Raising a lower bound with dressed operators: one N–H σ bond and one N–O σ bond of hydroxylamine with the three bonds at N each 40° out of plane

Hydroxylamine (H₃NO, SMILES NO), with the three bonds at N each 40° out of plane. Bond lengths in Å: N–O 1.43; N–H3 1.02. We keep 4 electrons in 4 localized RHF/6-31G* orbitals, and freeze the other 14. Filled in the mean field: 1 = σ(N–O), 2 = σ(N–H3). Empty: 3 = σ*(N–O), 4 = σ*(N–H3).

Let a_p and b_p remove an up and a down electron from orbital p, and E_pq = a_p†a_q + b_p†b_q. Then H = Σ h_pq E_pq + ½ Σ (pq|rs) (E_pq E_rs − δ_qr E_ps) is defined by these rounded integrals, with h_pq = h_qp and (pq|rs) = (qp|rs) = (rs|pq). Any others are set to zero. That can drop small repulsion integrals, apart from their mean field, which we add to h. With that and the rounding, this H is only a model of the active space. Energies are in millihartree.
h11 = −2526, h22 = −2480, h33 = −1722, h44 = −1471, h12 = −224, h13 = −146, h14 = −44, h23 = −85, h24 = −195, h34 = −12
(11|11) = 760, (11|22) = 469, (11|33) = 685, (11|44) = 434, (22|22) = 766, (22|33) = 504, (22|44) = 674, (33|33) = 690, (33|44) = 469, (44|44) = 656
(12|12) = 20, (13|13) = 200, (14|14) = 12, (23|23) = 25, (24|24) = 172, (34|34) = 19
(11|12) = 32, (11|13) = −56, (11|14) = 16, (11|23) = 34, (11|24) = 83, (11|34) = 14, (22|12) = 26, (22|13) = 112, (22|14) = 15, (22|23) = 23, (22|24) = 42, (22|34) = 11, (33|12) = 21, (33|13) = 4, (33|14) = 10, (33|23) = 23, (33|24) = 116, (33|34) = 7, (44|12) = 17, (44|13) = 100, (44|14) = 10, (44|23) = 14, (44|24) = −2, (44|34) = 6
(12|13) = 5, (12|14) = 12, (12|23) = 20, (12|24) = 2, (12|34) = 16, (13|14) = 2, (13|23) = −2, (13|24) = 60, (14|23) = 14, (14|24) = −2, (14|34) = 14, (23|24) = 2, (23|34) = 20, (24|34) = −2

E₀ is the lowest energy of this finite-basis H for 4 electrons with total spin 0. ⟨H⟩ is linear in the moments γ_pq = ⟨E_pq⟩ and Γ(pq|rs) = ⟨E_pq E_rs⟩ − δ_qr γ_ps, the spin-free one- and two-electron reduced density matrices (RDMs). As H is real, we can take the state to be real, with γ_pq = γ_qp and Γ(pq|rs) = Γ(rs|pq) = Γ(qp|sr). Minimizing ⟨H⟩ over all values of the moments that meet a chosen set of necessary conditions is a semidefinite program, and gives a lower bound (the variational 2-RDM method, or bootstrap).

Our operators are the excitations E_pq, the triplet excitations M_pq = √6 b_p†a_q, the singlet pairs S_pq = b_q a_p + b_p a_q, the triplet pairs T_pq = √6 a_q a_p, the hole pairs S† and T†, and c_p = √2 a_p and c†. The square roots only clear fractions. Averaging a state over all directions of its spin leaves γ and Γ unchanged, so we always do so, for trial states too. Then γ and Γ determine the averages of our operators' products. Normal ordering gives
⟨M_pq†M_rs⟩ = 3δ_pr γ_qs − Γ(qp|rs) − 2Γ(qs|rp)
⟨S_pq†S_rs⟩ = Γ(pr|qs) + Γ(ps|qr)
⟨T_pq†T_rs⟩ = Γ(pr|qs) − Γ(ps|qr)
For holes, add 2δ_pq w_rs + 2δ_rs w_pq − δ_ps w_rq − δ_rq w_ps to each Γ(pq|rs), where w = δ − γ.

The N-representability conditions that we impose are:
- Sum rules, two for the number of electrons and one for the total spin: Σ γ_pp = 4, Σ_r Γ(pq|rr) = 3γ_pq and Σ_r Γ(pr|rq) = 0.
- Box bounds: 0 ≤ γ_pp ≤ 2, 0 ≤ Γ(pp|qq) ≤ 4, and any other γ is within ±1 and Γ within ±2.
- ⟨A†A⟩ ≥ 0 for each single operator A above.
- The square O†O has ⟨O†O⟩ ≥ 0 for every real combination O of the operators in a chosen basis, so that their moment matrix ⟨A†B⟩ is positive semidefinite. It has a block for each type of operator, and the constant 1 counts as type E. Complete blocks give the P (S, T), Q (S†, T†) and G (E, M) conditions.

This H is small enough to diagonalize, so we do that first. To make a trial state, we take the main kets of the exact lowest state, and optimize and round their amplitudes. This trial state, which we don't normalize, gives an upper bound. In its kets, pq creates the singlet pair a_p†b_q† + a_q†b_p†, and pp creates a_p†b_p†.
ψ = 500|11 22⟩ − 59|22 33⟩ − 48|11 44⟩ − 7|11 33⟩ − 7|12 33⟩ − 7|13 24⟩ + 6|12 34⟩ + 6|33 44⟩ − 4|12 44⟩ − 3|11 24⟩ + 3|13 22⟩ + 2|24 33⟩
Its energy is U ≈ −6695.523, and its correlation energy, counted from its first ket, is 46. The orbitals hold 1.97, 1.98, 0.03 and 0.02 electrons. By the gap we mean U minus the lower bound, and by a gain or loss a rise or fall of the lower bound. We also solve with complete blocks beforehand, and use that bound and E₀ to judge our progress and decide when to stop.

We start with the operators that act only within orbitals {1, 3} or {2, 4}:
Complete blocks: c, c†
Block E: 1, E11, E13, E22, E24, E31, E33, E42, E44
Block M: M11, M13, M22, M24, M31, M33, M42, M44
Block S: all but S12, S14, S23 and S34
Block S†: all but S12†, S14†, S23† and S34†
Block T: T13, T24
Block T†: T13†, T24†
The bound is then −7097.

The solver's cost grows with the size of the moment matrix, so here we add dressed operators: fixed combinations of up to 8 terms, each of which takes only one row. To find candidates, we take the matrix that each block would have if it were complete, as 1 − θ times its value at the minimizer plus θ times its value in ψ. We search it for small submatrices with a negative eigenvalue, and round the lowest eigenvectors of the most promising. There are three ways to use each: imposing only its own square, adding it to the basis as one operator, so that it can mix with the others in its block, and adding each of its terms separately. Each way includes the one before. At each step we try each candidate as one operator, and keep the one that gains most. Afterwards we compare the three ways for the winner and a random sample of the others. Choices are made before rounding, and ties or very near ties are broken arbitrarily. Gains, losses and computed bounds follow from the rounded gaps, so a very small gain or loss shows as zero. Moments, matrix entries, weights and other diagnostics are each rounded from unrounded values, so they can disagree in the last digits, or show as zero when small. Numbers are computed in floating point unless they are called proved. Proved bounds are rounded outwards, and the windows between them come from the printed numbers, as do percentages. By the minimizer we mean the optimal moments, taken near their analytic centre if they aren't unique.

The dual solution is a certificate: it writes ⟨H⟩ as the bound plus nonnegative terms, such as weighted squares. A term's slack is its value in ψ, so the slacks add up to the gap and show where the bound, or ψ, falls short. In a tight certificate, an operator's square can therefore have a large weight only if the operator nearly annihilates ψ. A certificate's split into squares isn't unique, so squares that we quote in different places can come from different splits.

Step 1. The gap is 401. We try 20 candidates, and show 5.
Terms with most slack, taking at most one from each block: 22(2 − Γ(23|44)) has 44; 22(2 − Γ(12|44)) has 44.
The off-diagonal moments that lower the minimizer's energy most, relative to ψ, are Γ(11|23) = −2 (0.00 in ψ; coefficient 68 in ⟨H⟩, counting every term with this moment), Γ(11|12) = −2 (0.00 in ψ; coefficient 64 in ⟨H⟩), Γ(12|22) = −1.90 (0.00 in ψ; coefficient 52 in ⟨H⟩) and Γ(11|14) = −2 (0.00 in ψ; coefficient 32 in ⟨H⟩).
The minimizer has Γ(12|31) = −2 (0.00 in ψ; coefficient 10 in ⟨H⟩), Γ(11|23) = −2 (0.00 in ψ; coefficient 68 in ⟨H⟩), γ11 = 1.96, γ33 = 0.04, Γ(11|11) = 1.96, Γ(22|33) = 0.08 and Γ(23|32) = −0.04. For O = M11 − M23,
⟨O†O⟩ = [3γ11 − 3Γ(11|11)] + [3γ33 − 2Γ(22|33) − Γ(23|32)] + 2[Γ(11|23) + 2Γ(12|31)] = 0.00 + 0.00 − 12.00 = −12.00, against less than 0.1 in ψ.
θ | O | ⟨O†O⟩ | in ψ | gain from its square | as one operator | as separate terms
0.7 | E12 + E14 + E21 + 0.9 E13 − 0.9 E33 − 0.9 E44 + 0.5 E31 | −38 | 0.4 | 152 | 196 | 247
0 | M11 − M23 | −12 | <0.1 | 42 | 108 | 108
0 | S11† + S12† + S13† + S14† | −32 | 0.1 | 118 | 135 | 233
0.7 | S12† + S14† + 0.8 S11† + 0.8 S13† + 0.7 S22† − 0.3 S44† | −41 | 0.6 | 115 | 135 | 233
0 | S12† + S13† | −8.2 | 0.01 | 57 | 167 | 167
We keep E12 + E14 + E21 + 0.9 E13 − 0.9 E33 − 0.9 E44 + 0.5 E31. Since E13 puts an electron into the nearly full σ(N–O), it nearly annihilates ψ, and its square averages to only 0.031 there.

Step 2. The gap is 204.5. We try 22 candidates, and show 6.
Terms with most slack: 22(2 − Γ(23|44)) has 44; 18(2 + Γ(11|23)) has 36; 10(2 + Γ(23|42)) has 20.
The minimizer has Γ(24|34) = 2 (0.00 in ψ; coefficient −4 in ⟨H⟩), Γ(23|42) = −2 (0.00 in ψ; coefficient 4 in ⟨H⟩), Γ(22|34) = −2 (0.00 in ψ; coefficient 22 in ⟨H⟩), Γ(22|33) = 0.03, Γ(22|44) = 0.00, Γ(23|32) = −0.01, Γ(24|42) = 0.00, Γ(24|44) = 0.00 and Γ(44|44) = 0.04. For O = S23 + 0.7 S24 − 0.7 S44,
⟨O†O⟩ = [Γ(22|33) + Γ(23|32)] + 0.49[Γ(22|44) + Γ(24|42)] + 0.98Γ(44|44) + 1.4[Γ(22|34) + Γ(23|42)] − 2.8Γ(24|34) − 1.96Γ(24|44) = 0.02 + 0.00 + 0.04 − 5.60 − 5.60 + 0.00 = −11.14, against less than 0.1 in ψ.
θ | O | ⟨O†O⟩ | in ψ | gain from its square | as one operator | as separate terms
0 | E14 − E23 − E24 + E44 | −16 | 0.1 | 47.9 | 64.6 | 156.4
0 | E23 − E44 | −3.9 | 0.04 | 43.1 | 132.1 | 132.1
0 | M22 − M34 − M43 − M44 | −48 | 0.1 | 16.5 | 42.2 | 72.7
0 | S23 + 0.7 S24 − 0.7 S44 | −11 | <0.1 | 15.9 | 34.5 | 34.5
0.7 | S11† − 0.9 S13† − 0.9 S14† − 0.8 S23† + 0.4 S34† | −29 | 0.4 | 27.8 | 31.9 | 129.4
0 | T34 − 0.9 T24 + 0.6 T13 + 0.3 T12 | −6.2 | 0.48 | 3.7 | 6.1 | 6.3
We keep E23 − E44. Since E23 puts an electron into the nearly full σ(N–H3), it nearly annihilates ψ, and its square averages to only 0.0011 there.

Step 3. The gap is 72.4. We try 20 candidates, and show 6.
Slack in each block or other part of the certificate, leaving out any that rounds to zero: box bounds 56, single operators 1, E 5, M 3, S 1, S† 1, c† 5.
Off the diagonal, the energy is lowered most by Γ(11|12) = −0.98 (0.00 in ψ; coefficient 64 in ⟨H⟩), Γ(11|34) = −2 (0.00 in ψ; coefficient 28 in ⟨H⟩) and Γ(14|44) = −2 (0.00 in ψ; coefficient 20 in ⟨H⟩).
The minimizer has Γ(34|44) = 2 (0.00 in ψ; coefficient 12 in ⟨H⟩) and Γ(11|14) = 2 (0.00 in ψ; coefficient 32 in ⟨H⟩). For A = M11, B = M14, C = M43 and D = M44,
⟨A†A⟩ = 3γ11 − 3Γ(11|11) = 0.00
⟨A†B⟩ = 3γ14 − 3Γ(11|14) = −6.04, ⟨B†B⟩ = 3γ44 − 2Γ(11|44) − Γ(14|41) = 0.11
⟨A†C⟩ = −Γ(11|34) − 2Γ(13|41) = 5.75, ⟨B†C⟩ = −3Γ(14|34) = 0.01, ⟨C†C⟩ = 3γ33 − 2Γ(33|44) − Γ(34|43) = 0.03
⟨A†D⟩ = −Γ(11|44) − 2Γ(14|41) = 0.00, ⟨B†D⟩ = −3Γ(14|44) = 6, ⟨C†D⟩ = 3γ34 − 3Γ(34|44) = −6.13, ⟨D†D⟩ = 3γ44 − 3Γ(44|44) = 0.00
So O = A + B − C − D has ⟨O†O⟩ = −48, against 0.1 in ψ.
θ | O | ⟨O†O⟩ | in ψ | gain from its square | as one operator | as separate terms
0 | M11 + M14 − M43 − M44 | −48 | 0.1 | 23.1 | 37.3 | 54.6
0.7 | M44 − 0.9 M11 − 0.7 M14 + 0.7 M34 + 0.7 M43 + 0.4 M12 − 0.3 M41 | −59 | 0.6 | 22.1 | 34.1 | 63.1
0 | S11† − 0.7 S14† − 0.7 S23† | −11 | 0.1 | 17.2 | 38.1 | 51.5
0 | S11† − 0.9 S14† + 0.8 S34† − 0.8 S44† + 0.7 S12† | −28 | 3.7 | 21.2 | 33.4 | 47.0
0.7 | S11† − S14† − 0.5 S13† − 0.5 S23† + 0.4 S24† + 0.3 S34† | −20 | 0.3 | 24.6 | 37.3 | 54.2
0 | T12† + T24† | −4.0 | <0.01 | 0.7 | 0.7 | 0.7
We keep S11† − 0.7 S14† − 0.7 S23†.

Step 4. The gap is 34.3. We try 23 candidates, and show 5.
Terms with most slack: 3.0(2 − Γ(24|34)) has 6; the square of c2† + 0.87 c1† + … with weight 143 has 5; 2.0(2 − Γ(34|44)) has 4.0.
The minimizer has Γ(24|34) = 2 (0.00 in ψ; coefficient −4 in ⟨H⟩), γ33 = 0.05, γ44 = 0.04, Γ(22|44) = 0.00, Γ(24|42) = 0.00, Γ(33|44) = 0.03 and Γ(34|43) = −0.02. For O = M24 + M43,
⟨O†O⟩ = [3γ44 − 2Γ(22|44) − Γ(24|42)] + [3γ33 − 2Γ(33|44) − Γ(34|43)] − 6Γ(24|34) = 0.12 + 0.11 − 12.00 = −11.77, against 0.1 in ψ.
θ | O | ⟨O†O⟩ | in ψ | gain from its square | as one operator | as separate terms
0 | E43 − E44 − 0.9 E13 + 0.7 E12 − 0.7 E14 + 0.6 E42 − 0.5 E41 | −22 | 1.4 | 12.9 | 18.2 | 30.1
0 | M24 + M43 | −12 | 0.1 | 9.7 | 18.1 | 18.1
0.7 | S14† − S23† − 0.9 S11† − 0.9 S24† − 0.5 S34† + 0.5 S44† | −26 | 1.6 | 8.1 | 15.6 | 16.1
0 | T24 − 0.9 T34 + 0.7 T13 + 0.5 T23 + 0.4 T12 | −10 | 1.0 | 5.1 | 6.6 | 14.1
0 | T13† + 0.9 T12† + 0.7 T24† − 0.5 T14† − 0.4 T34† | −10 | 1.0 | 5.1 | 6.6 | 14.1
We keep E43 − E44 − 0.9 E13 + 0.7 E12 − 0.7 E14 + 0.6 E42 − 0.5 E41.

If a square averages to −v at the minimizer, forcing it up to zero should raise the bound by about kv²/2, where k is its stiffness. A new operator often gains more than that, since it allows other squares too. One extra solve gives the stiffness of every square: 1/k = gᵀ(∇²Φ)⁻¹g, where g is the gradient of that average with respect to the independent moments, and Φ = −μ Σ log det is the interior-point solver's barrier, summed over the blocks and scalar inequalities, at the central path's point with μ = gap/200. These estimates can be a poor guide, so we leave them out at steps where box bounds account for much of the gap, and out of a step's table if that has an estimate far above the gap.

Step 5. The gap is 16.05. We try 24 candidates, and show 6.
Terms with most slack: the square of c2† + 0.87 c1† + … with weight 162 has 5.8; the square of E24 + 0.86 E13 − 0.27 E11 + 0.22 + … with weight 156 has 2.6; the square of S14† + S23† − 0.12 S24† − 0.1 S11† + … with weight 24 has 1.7.
Off the diagonal, the energy is lowered most by γ12 = 0.04 (0.01 in ψ; coefficient −448 in ⟨H⟩), Γ(13|13) = −0.28 (−0.23 in ψ; coefficient 200 in ⟨H⟩) and Γ(24|24) = −0.23 (−0.19 in ψ; coefficient 172 in ⟨H⟩).
The minimizer has Γ(14|33) = −0.056 (0.00 in ψ; coefficient 20 in ⟨H⟩), Γ(11|33) = 0.003, Γ(13|31) = 0.002, Γ(13|34) = 0.014, Γ(33|44) = 0.03 and Γ(34|43) = −0.02. For O = T13 − 0.7 T34,
⟨O†O⟩ = [Γ(11|33) − Γ(13|31)] + 0.49[Γ(33|44) − Γ(34|43)] − 1.4[Γ(13|34) − Γ(14|33)] = 0.001 + 0.025 − 0.098 = −0.072, against 0.0037 in ψ.
θ | O | ⟨O†O⟩ | in ψ | k | kv²/2 | gain from its square | as one operator | as separate terms
0 | E24 − E43 | −0.35 | 0.053 | 14 | 0.86 | 0.67 | 1.78 | 1.78
0 | E21 + 0.9 E43 | −0.055 | 0.019 | 930 | 1.4 | 1.41 | 4.43 | 6.25
0 | M24 + M43 | −1.0 | 0.14 | 1.6 | 0.80 | 0.67 | 1.93 | 1.93
0.7 | S23 − 0.9 S44 | −0.66 | 0.057 | 4.4 | 1.0 | 0.73 | 1.63 | 1.63
0 | S12† − 0.2 S44† | −0.13 | 0.15 | 61 | 0.52 | 0.33 | 1.86 | 1.86
0 | T13 − 0.7 T34 | −0.072 | 0.0037 | 22 | 0.06 | 0.02 | 0.14 | 0.14
We keep E21 + 0.9 E43.

Step 6. The gap is 11.62. We try 27 candidates, and show 6.
Slack by part: E 4.0, M 0.6, S 0.7, S† 0.6, T 0.1, T† 0.1, c 0.4, c† 5.1.
Terms with most slack: the square of c2† + 0.85 c1† + … with weight 149 has 5.1; the square of E13 + 0.72 E24 + 0.36 E43 + 0.34 E21 + … with weight 168 has 1.5.
The minimizer has Γ(12|44) = 0.044 (0.00 in ψ; coefficient 34 in ⟨H⟩), Γ(14|42) = −0.031 (−0.001 in ψ; coefficient −4 in ⟨H⟩), Γ(11|44) = 0.06, Γ(14|41) = −0.03, Γ(22|44) = 0.001 and Γ(24|42) = 0.001. For O = T24 − 0.6 T14,
⟨O†O⟩ = [Γ(22|44) − Γ(24|42)] + 0.36[Γ(11|44) − Γ(14|41)] − 1.2[Γ(12|44) − Γ(14|42)] = 0.000 + 0.032 − 0.090 = −0.058, against 0.017 in ψ.
θ | O | ⟨O†O⟩ | in ψ | k | kv²/2 | gain from its square | as one operator | as separate terms
0 | M13 − 0.8 M34 + 0.4 M23 + 0.3 M11 − 0.1 M31 | −0.37 | 0.039 | 2.3 | 0.16 | 0.16 | 0.53 | 1.21
0 | M34 − 0.9 M13 | −0.21 | 0.12 | 2.0 | 0.04 | 0.04 | 0.29 | 0.29
0 | S14 + S33 + 0.5 S44 + 0.1 S11 + 0.1 S22 | −0.31 | 0.027 | 3.5 | 0.17 | 0.16 | 0.72 | 0.72
0 | T24 + 0.4 T23 − 0.4 T34 − 0.3 T14 | −0.11 | 0.023 | 170 | 1.0 | 0.86 | 1.69 | 6.85
0 | T24 + 0.6 T23 | −0.083 | 0.030 | 240 | 0.83 | 0.50 | 0.88 | 0.88
0 | T24 − 0.6 T14 | −0.058 | 0.017 | 510 | 0.86 | 1.60 | 2.68 | 2.68
We keep T24 − 0.6 T14.

Step 7. The gap is 8.94. We try 25 candidates, and show 5.
The minimizer has Γ(33|34) = −0.053 (0.00 in ψ; coefficient 14 in ⟨H⟩), γ33 = 0.042, Γ(33|33) = 0.040, Γ(33|44) = 0.02 and Γ(34|43) = −0.01. For O = M33 − 0.7 M43,
⟨O†O⟩ = [3γ33 − 3Γ(33|33)] + 0.49[3γ33 − 2Γ(33|44) − Γ(34|43)] + 4.2Γ(33|34) = 0.006 + 0.047 − 0.223 = −0.170, against 0.044 in ψ.
θ | O | ⟨O†O⟩ | in ψ | k | kv²/2 | gain from its square | as one operator | as separate terms
0 | E34 + 0.9 E13 + 0.8 E33 + 0.7 E14 − 0.4 E21 + 0.1 E31 | −0.35 | 0.056 | 18 | 1.1 | 1.14 | 3.26 | 5.43
0.7 | E14 + 0.9 E13 + 0.8 E34 + 0.7 E33 + 0.4 E11 − 0.4 E22 − 0.4 E44 + 0.1 E31 | −0.38 | 0.020 | 23 | 1.7 | 1.60 | 2.88 | 3.33
0.7 | M44 + 0.8 M43 − 0.7 M33 + 0.5 M34 | −0.61 | 0.071 | 23 | 4.3 | 2.46 | 2.83 | 2.92
0 | M33 − 0.7 M43 | −0.17 | 0.044 | 240 | 3.5 | 2.12 | 2.89 | 2.89
0 | T13 − 0.6 T23 | −0.060 | 0.021 | 1400 | 2.5 | 2.40 | 3.97 | 3.97
We keep T13 − 0.6 T23.

Step 8. The gap is 4.97. We try 23 candidates, and show 5.
Terms with most slack: the square of E21 + 0.71 E43 + 0.7 E13 + 1.5 + … with weight 46 has 1.0; the square of T13 − 0.84 T24 − 0.33 T23 + 0.14 T14 with weight 107 has 1.0; the square of S33 + 0.28 S44 + 0.13 S11 + 0.08 S24 + … with weight 55 has 0.33.
Off the diagonal, the energy is lowered most by γ12 = 0.015 (0.005 in ψ; coefficient −448 in ⟨H⟩), Γ(14|22) = −0.11 (0.00 in ψ; coefficient 30 in ⟨H⟩) and Γ(13|13) = −0.249 (−0.232 in ψ; coefficient 200 in ⟨H⟩).
The minimizer has Γ(13|34) = −0.032 (0.000 in ψ; coefficient 0 in ⟨H⟩) and Γ(24|43) = 0.020 (0.000 in ψ; coefficient −4 in ⟨H⟩). For A = T34, B = T24 and C = T13,
⟨A†A⟩ = Γ(33|44) − Γ(34|43) = 0
⟨A†B⟩ = Γ(23|44) − Γ(24|43) = −0.020, ⟨B†B⟩ = Γ(22|44) − Γ(24|42) = 0.002
⟨A†C⟩ = Γ(13|34) − Γ(14|33) = −0.017, ⟨B†C⟩ = Γ(12|34) − Γ(14|32) = −0.003, ⟨C†C⟩ = Γ(11|33) − Γ(13|31) = 0.01
So O = A + 0.8B + 0.5C has ⟨O†O⟩ = −0.048, against 0.0032 in ψ.
θ | O | ⟨O†O⟩ | in ψ | k | kv²/2 | gain from its square | as one operator | as separate terms
0 | E14 − 0.7 E44 + 0.4 E11 − 0.4 E22 + 0.4 E33 + 0.4 E34 + 0.1 E31 | −0.12 | 0.028 | 40 | 0.29 | 0.26 | 0.64 | 0.86
0 | E14 − 0.6 E44 | −0.043 | 0.015 | 570 | 0.53 | 0.33 | 0.57 | 0.57
0 | M14 + 0.8 M44 − 0.5 M11 − 0.5 M33 + 0.3 M43 | −0.43 | 0.018 | 7.4 | 0.68 | 0.49 | 0.67 | 0.74
0 | S11† − 0.8 S23† + 0.1 S33† | −0.087 | 0.013 | 99 | 0.37 | 0.30 | 0.51 | 0.51
0 | T34 + 0.8 T24 + 0.5 T13 | −0.048 | 0.0032 | 150 | 0.17 | 0.14 | 0.20 | 0.20
We keep M14 + 0.8 M44 − 0.5 M11 − 0.5 M33 + 0.3 M43.

Step 9. The gap is 4.30. We try 26 candidates, and show 5.
Slack by part: single operators 0.03, E 2.09, M 0.35, S 0.39, S† 0.40, T 1.04.
The minimizer has Γ(11|22) = 3.878 (3.901 in ψ) and Γ(14|23) = −0.05 (0.00 in ψ; coefficient 28 in ⟨H⟩). For A = S12† and B = S34†,
⟨A†A⟩ = 2 − γ11 − γ22 + Γ(11|22) + Γ(12|21) = 0.0035
⟨A†B⟩ = Γ(13|24) + Γ(14|23) = −0.139, ⟨B†B⟩ = 2 − γ33 − γ44 + Γ(33|44) + Γ(34|43) = 1.94
So O = A + 0.07B has ⟨O†O⟩ = −0.0065, against 0.0032 in ψ.
θ | O | ⟨O†O⟩ | in ψ | k | kv²/2 | gain from its square | as one operator | as separate terms
0 | M13 − 0.7 M34 − 0.1 M31 | −0.053 | 0.031 | 3.4 | <0.01 | 0.01 | 0.03 | 0.03
0.7 | S33 + 0.5 S14 + 0.5 S34 + 0.1 S11 + 0.02 S22 | −0.052 | 0.0063 | 14 | 0.02 | 0.02 | 0.08 | 0.26
0 | S12† + 0.07 S34† | −0.0065 | 0.0032 | 8600 | 0.18 | 0.16 | 0.56 | 0.60
0.7 | T34 − 0.8 T24 − 0.5 T13 + 0.02 T12 | −0.025 | 0.0015 | 400 | 0.13 | 0.13 | 0.17 | 0.24
0.7 | T12† + 0.8 T13† + 0.5 T24† + 0.02 T34† | −0.025 | 0.0015 | 400 | 0.13 | 0.13 | 0.15 | 0.17
We keep S12† + 0.07 S34†. To see why S12† and S34† go together, note that S12†|12 34⟩ = −2 S34†|11 22⟩ and S12†|13 24⟩ = S34†|11 22⟩. In ψ, |12 34⟩, |13 24⟩ and |11 22⟩ have amplitudes 6, −7 and 500, so they cancel in S12† + 0.038 S34†. Its square averages to 0.0013 in ψ, against 0.0041 for S12† alone.

Step 10. The gap is 3.74. We try 27 candidates, and show 4.
The minimizer has Γ(22|23) = −0.025 (0.000 in ψ; coefficient 46 in ⟨H⟩). For A = S22†, B = S23† and C = S44†,
⟨A†A⟩ = 4 − 4γ22 + 2Γ(22|22) = 0.043
⟨A†B⟩ = −2γ23 + 2Γ(22|23) = −0.020, ⟨B†B⟩ = 2 − γ22 − γ33 + Γ(22|33) + Γ(23|32) = 0.015
⟨A†C⟩ = 2Γ(24|24) = −0.391, ⟨B†C⟩ = 2Γ(24|34) = 0.01, ⟨C†C⟩ = 4 − 4γ44 + 2Γ(44|44) = 3.95
So O = A + 0.7B + 0.1C has ⟨O†O⟩ = −0.015, against 0.010 in ψ.
θ | O | ⟨O†O⟩ | in ψ | k | kv²/2 | gain from its square | as one operator | as separate terms
0 | E12 + E34 − 0.9 E24 − 0.8 E21 − 0.5 E43 − 0.1 E42 | −0.036 | 0.028 | 170 | 0.11 | 0.09 | 0.43 | 1.05
0 | M13 + M23 − 0.9 M22 + 0.8 M33 − 0.5 M34 − 0.5 M43 − 0.1 M31 | −0.14 | 0.041 | 6.4 | 0.06 | 0.07 | 0.22 | 0.44
0 | S22† + 0.7 S23† + 0.1 S44† | −0.015 | 0.010 | 820 | 0.09 | 0.07 | 0.28 | 0.28
0.7 | S22† − 0.4 S24† + 0.3 S23† − 0.2 S14† + 0.1 S44† + 0.02 S33† | −0.017 | 0.0027 | 1400 | 0.20 | 0.16 | 0.28 | 0.28
We keep E12 + E34 − 0.9 E24 − 0.8 E21 − 0.5 E43 − 0.1 E42. Note that E24|11 44⟩ = E42|11 22⟩. These kets have amplitudes −48 and 500 in ψ, so they cancel in E24 + 0.096 E42. Its square averages to 0.0035 in ψ, against 0.022 for E24 alone.

Step 11. The gap is 3.31. We try 23 candidates, and show 6.
Off the diagonal, the energy is lowered most by γ12 = 0.012 (0.005 in ψ; coefficient −448 in ⟨H⟩), Γ(11|23) = −0.04 (0.00 in ψ; coefficient 68 in ⟨H⟩), Γ(13|13) = −0.244 (−0.232 in ψ; coefficient 200 in ⟨H⟩) and Γ(13|24) = −0.096 (−0.079 in ψ; coefficient 120 in ⟨H⟩).
The minimizer has Γ(11|23) = −0.04 (0.00 in ψ; coefficient 68 in ⟨H⟩) and Γ(12|31) = 0.022 (0.000 in ψ; coefficient 10 in ⟨H⟩). For A = T13† and B = T12†,
⟨A†A⟩ = 6 − 3γ11 − 3γ33 + Γ(11|33) − Γ(13|31) = 0.002
⟨A†B⟩ = −3γ23 + Γ(11|23) − Γ(12|31) = −0.015, ⟨B†B⟩ = 6 − 3γ11 − 3γ22 + Γ(11|22) − Γ(12|21) = 0.010
So O = A + 0.8B has ⟨O†O⟩ = −0.016, against 0.0025 in ψ.
θ | O | ⟨O†O⟩ | in ψ | k | kv²/2 | gain from its square | as one operator | as separate terms
0 | M23 + 0.8 M33 − 0.7 M22 + 0.5 M13 − 0.4 M43 − 0.03 M41 | −0.073 | 0.032 | 89 | 0.24 | 0.21 | 0.69 | 0.80
0.7 | M23 + 0.8 M24 + 0.5 M33 − 0.4 M14 − 0.4 M22 − 0.1 M42 − 0.02 M41 | −0.063 | 0.0063 | 130 | 0.26 | 0.29 | 0.57 | 0.80
0.7 | S22† − 0.4 S24† + 0.3 S23† − 0.2 S14† + 0.1 S44† + 0.02 S33† | −0.014 | 0.0027 | 3700 | 0.36 | 0.32 | 0.49 | 0.49
0 | T24 − 0.8 T34 | −0.014 | 0.0025 | 1400 | 0.14 | 0.12 | 0.29 | 0.29
0 | T13† + 0.8 T12† | −0.016 | 0.0025 | 1400 | 0.18 | 0.12 | 0.18 | 0.18
0.7 | T13† + 0.9 T12† + 0.7 T24† | −0.033 | 0.0026 | 300 | 0.16 | 0.14 | 0.18 | 0.18
We keep M23 + 0.8 M33 − 0.7 M22 + 0.5 M13 − 0.4 M43 − 0.03 M41. Note that M23|13 24⟩ = −M41|11 22⟩ and M23|12 34⟩ = M41|11 22⟩. In ψ, |13 24⟩, |12 34⟩ and |11 22⟩ have amplitudes −7, 6 and 500, so they cancel in M23 − 0.026 M41. Its square averages to 0.0031 in ψ, against 0.0072 for M23 alone.

Step 12. The gap is 2.621. We try 22 candidates, and show 6.
Slack by part: E 1.07, M 0.43, S 0.14, S† 0.40, T 0.58.
The minimizer has Γ(13|13) = −0.242 (−0.232 in ψ; coefficient 200 in ⟨H⟩) and Γ(13|23) = 0.046 (0.027 in ψ; coefficient −4 in ⟨H⟩). For A = S33, B = S11, C = S12 and D = S22,
⟨A†A⟩ = 2Γ(33|33) = 0.0625
⟨A†B⟩ = 2Γ(13|13) = −0.484, ⟨B†B⟩ = 2Γ(11|11) = 3.93
⟨A†C⟩ = 2Γ(13|23) = 0.092, ⟨B†C⟩ = 2Γ(11|12) = 0.01, ⟨C†C⟩ = Γ(11|22) + Γ(12|21) = 1.95
⟨A†D⟩ = 2Γ(23|23) = −0.105, ⟨B†D⟩ = 2Γ(12|12) = 0.01, ⟨C†D⟩ = 2Γ(12|22) = 0.01, ⟨D†D⟩ = 2Γ(22|22) = 3.95
So O = A + 0.12B − 0.05C + 0.03D has ⟨O†O⟩ = −0.0042, against 0.0021 in ψ.
θ | O | ⟨O†O⟩ | in ψ | k | kv²/2 | gain from its square | as one operator | as separate terms
0.7 | E13 + 0.8 E14 + 0.12 E31 + 0.04 E42 − 0.02 E32 | −0.0046 | 0.00068 | 6800 | 0.072 | 0.065 | 0.156 | 0.570
0 | E13 + E14 + 0.6 E24 + 0.14 E31 + 0.1 E42 | −0.0069 | 0.0014 | 2700 | 0.064 | 0.059 | 0.137 | 0.137
0 | S33 + 0.3 S44 + 0.12 S11 + 0.06 S22 − 0.05 S12 | −0.0052 | 0.0019 | 11000 | 0.15 | 0.114 | 0.166 | 0.166
0 | S33 + 0.12 S11 − 0.05 S12 + 0.03 S22 | −0.0042 | 0.0021 | 12000 | 0.11 | 0.074 | 0.166 | 0.166
0.7 | S12† + S22† + 0.09 S44† + 0.04 S34† | −0.0019 | 0.00020 | 7400 | 0.013 | 0.014 | 0.029 | 0.029
0 | T24† − 0.6 T12† − 0.6 T13† + 0.3 T14† − 0.1 T23† − 0.02 T34† | −0.0033 | 0.0074 | 3000 | 0.016 | 0.020 | 0.027 | 0.068
We keep S33 + 0.3 S44 + 0.12 S11 + 0.06 S22 − 0.05 S12. Note that S44|11 44⟩ = S22|11 22⟩. These kets have amplitudes −48 and 500 in ψ, so they cancel in S44 + 0.096 S22. Its square averages to 0.00050 in ψ, against 0.037 for S44 alone.

Step 13. The gap is 2.455. We try 21 candidates, and show 6.
Off the diagonal, the energy is lowered most by Γ(11|23) = −0.034 (0.000 in ψ; coefficient 68 in ⟨H⟩), Γ(13|24) = −0.096 (−0.079 in ψ; coefficient 120 in ⟨H⟩), γ12 = 0.010 (0.005 in ψ; coefficient −448 in ⟨H⟩) and Γ(13|13) = −0.242 (−0.232 in ψ; coefficient 200 in ⟨H⟩).
The minimizer has Γ(14|22) = −0.020 (0.000 in ψ; coefficient 30 in ⟨H⟩) and Γ(12|24) = 0.009 (0.000 in ψ; coefficient 4 in ⟨H⟩). For A = T24†, B = T12† and C = T14†,
⟨A†A⟩ = 6 − 3γ22 − 3γ44 + Γ(22|44) − Γ(24|42) = 0.0038
⟨A†B⟩ = 3γ14 + Γ(12|24) − Γ(14|22) = 0.0028, ⟨B†B⟩ = 6 − 3γ11 − 3γ22 + Γ(11|22) − Γ(12|21) = 0.0064
⟨A†C⟩ = −3γ12 + Γ(12|44) − Γ(14|42) = −0.0177, ⟨B†C⟩ = −3γ24 + Γ(11|24) − Γ(12|41) = 0.005, ⟨C†C⟩ = 6 − 3γ11 − 3γ44 + Γ(11|44) − Γ(14|41) = 0.092
So O = A − 0.5B + 0.2C has ⟨O†O⟩ = −0.0018, against 0.0025 in ψ.
θ | O | ⟨O†O⟩ | in ψ | k | kv²/2 | gain from its square | as one operator | as separate terms
0 | E13 + E14 + E24 + 0.16 E31 + 0.13 E42 | −0.0078 | 0.0014 | 1800 | 0.055 | 0.053 | 0.147 | 0.147
0.7 | E14 + 0.9 E13 + 0.9 E24 + 0.15 E31 + 0.12 E42 − 0.02 E32 − 0.01 E41 | −0.0083 | 0.00092 | 2200 | 0.076 | 0.073 | 0.135 | 0.619
0.7 | E14 + 0.9 E24 + 0.66 E13 + 0.11 E31 + 0.1 E42 | −0.0056 | 0.00092 | 3000 | 0.047 | 0.048 | 0.147 | 0.147
0.7 | M24 − 0.49 M23 + 0.4 M14 − 0.18 M13 − 0.09 M42 + 0.022 M41 | −0.0026 | 0.00064 | 4600 | 0.016 | 0.019 | 0.069 | 0.109
0.7 | S34 − 0.8 S44 − 0.1 S13 − 0.08 S22 + 0.06 S12 | −0.0042 | 0.00050 | 1700 | 0.015 | 0.015 | 0.058 | 0.058
0 | T24† − 0.5 T12† + 0.2 T14† | −0.0018 | 0.0025 | 5100 | 0.008 | 0.008 | 0.009 | 0.016
We keep E13 + E14 + E24 + 0.16 E31 + 0.13 E42. Note that E13|22 33⟩ = E31|11 22⟩. These kets have amplitudes −59 and 500 in ψ, so they cancel in E13 + 0.12 E31. Its square averages to 0.0037 in ψ, against 0.031 for E13 alone.

Step 14. The gap is 2.308. We try 23 candidates, and show 6.
Terms with most slack: the square of E11 + 0.89 E33 − 0.63 E13 − 1.59 + … with weight 119 has 0.6; the square of T13 − 0.95 T24 + 0.23 T14 − 0.17 T23 with weight 61 has 0.40; the square of M24 + 0.18 M14 + 0.14 M44 − 0.14 M33 + … with weight 99 has 0.15.
θ | O | ⟨O†O⟩ | in ψ | k | kv²/2 | gain from its square | as one operator | as separate terms
0 | E23 − 0.8 E13 + 0.8 E14 − 0.5 E24 − 0.14 E31 − 0.1 E42 + 0.05 E32 | −0.0038 | 0.0031 | 12000 | 0.087 | 0.075 | 0.357 | 0.357
0.7 | S34 − S44 − 0.1 S22 + 0.06 S12 | −0.0016 | 0.00036 | 1000 | 0.001 | 0.001 | 0.020 | 0.020
0 | S22† + 0.9 S11† + 0.7 S12† + 0.3 S24† + 0.12 S33† + 0.08 S44† | −0.0046 | 0.0024 | 5700 | 0.060 | 0.054 | 0.073 | 0.073
0 | S22† + 0.7 S11† + 0.6 S12† + 0.1 S33† + 0.09 S44† | −0.0031 | 0.0017 | 7800 | 0.037 | 0.035 | 0.073 | 0.073
0.7 | S22† + 0.9 S12† + 0.8 S11† + 0.1 S24† + 0.1 S33† + 0.09 S44† + 0.03 S34† | −0.0031 | 0.00028 | 7400 | 0.036 | 0.031 | 0.073 | 0.073
0.7 | S22† + 0.7 S12† + 0.09 S44† + 0.02 S34† + 0.006 S33† | −0.0012 | 0.00019 | 11000 | 0.008 | 0.008 | 0.073 | 0.073
We keep E23 − 0.8 E13 + 0.8 E14 − 0.5 E24 − 0.14 E31 − 0.1 E42 + 0.05 E32.

With 14 dressed operators, the bound is −6697.474 and the gap is 1.951. We stop here, because the gap meets our target of 2.013. We did try 18 more candidates, which would have gained up to 0.115, but we leave them out. The operators' squares alone would leave a gap of 171.5, and their separate terms (19 new operators) would leave 1.703.
For comparison, a greedy search with up to 14 plain operators picks these, with the gap after each: M12 → 213.4; E23 → 115.5; E14 → 45.6; E34 → 18.91; M21 → 8.70; E12 → 5.94; E21 → 3.96; E32 → 3.44; M23 → 2.955; E43 → 2.476; S34 → 2.235; E41 → 1.970; M32 → 1.861; T14 → 1.768.

Completing every block, which gives all of P, Q and G, would leave a gap of 1.568. Adding the T1 and T2 conditions as well, ⟨O†O + OO†⟩ ≥ 0 for every cubic O, would leave 0.189.

The sum-of-squares certificate for the conditions that we chose, rounded to rational numbers and verified in exact arithmetic, proves E₀ ≥ −6697.475. These are some of its main squares:
weight | operator | slack
360 | E24 − 0.28 E13 + 0.1 E33 + 0.09 E42 + … | 0.18
252 | E11 − 0.96 E13 + 0.93 E33 − 2.5 + … | 0.39
100 | M24 + 0.16 M13 + 0.12 M14 − 0.1 M42 + … | 0.12
94 | E13 + 0.67 E24 − 0.64 E22 + 1.29 + … | 0.24
68 | S11† + 0.27 S22† + 0.13 S33† + 0.08 S14† + … | 0.06
41 | M13 + 0.57 M11 + 0.56 M33 + 0.3 M23 + … | 0.11

With the trial state, we have proved −6697.475 ≤ E₀ ≤ −6695.522, a window of 1.953, or 4.2% of ψ's correlation energy. Our earlier diagonalization gave E₀ ≈ −6695.712, so the lower bound is off by 1.763 and the upper by 0.190.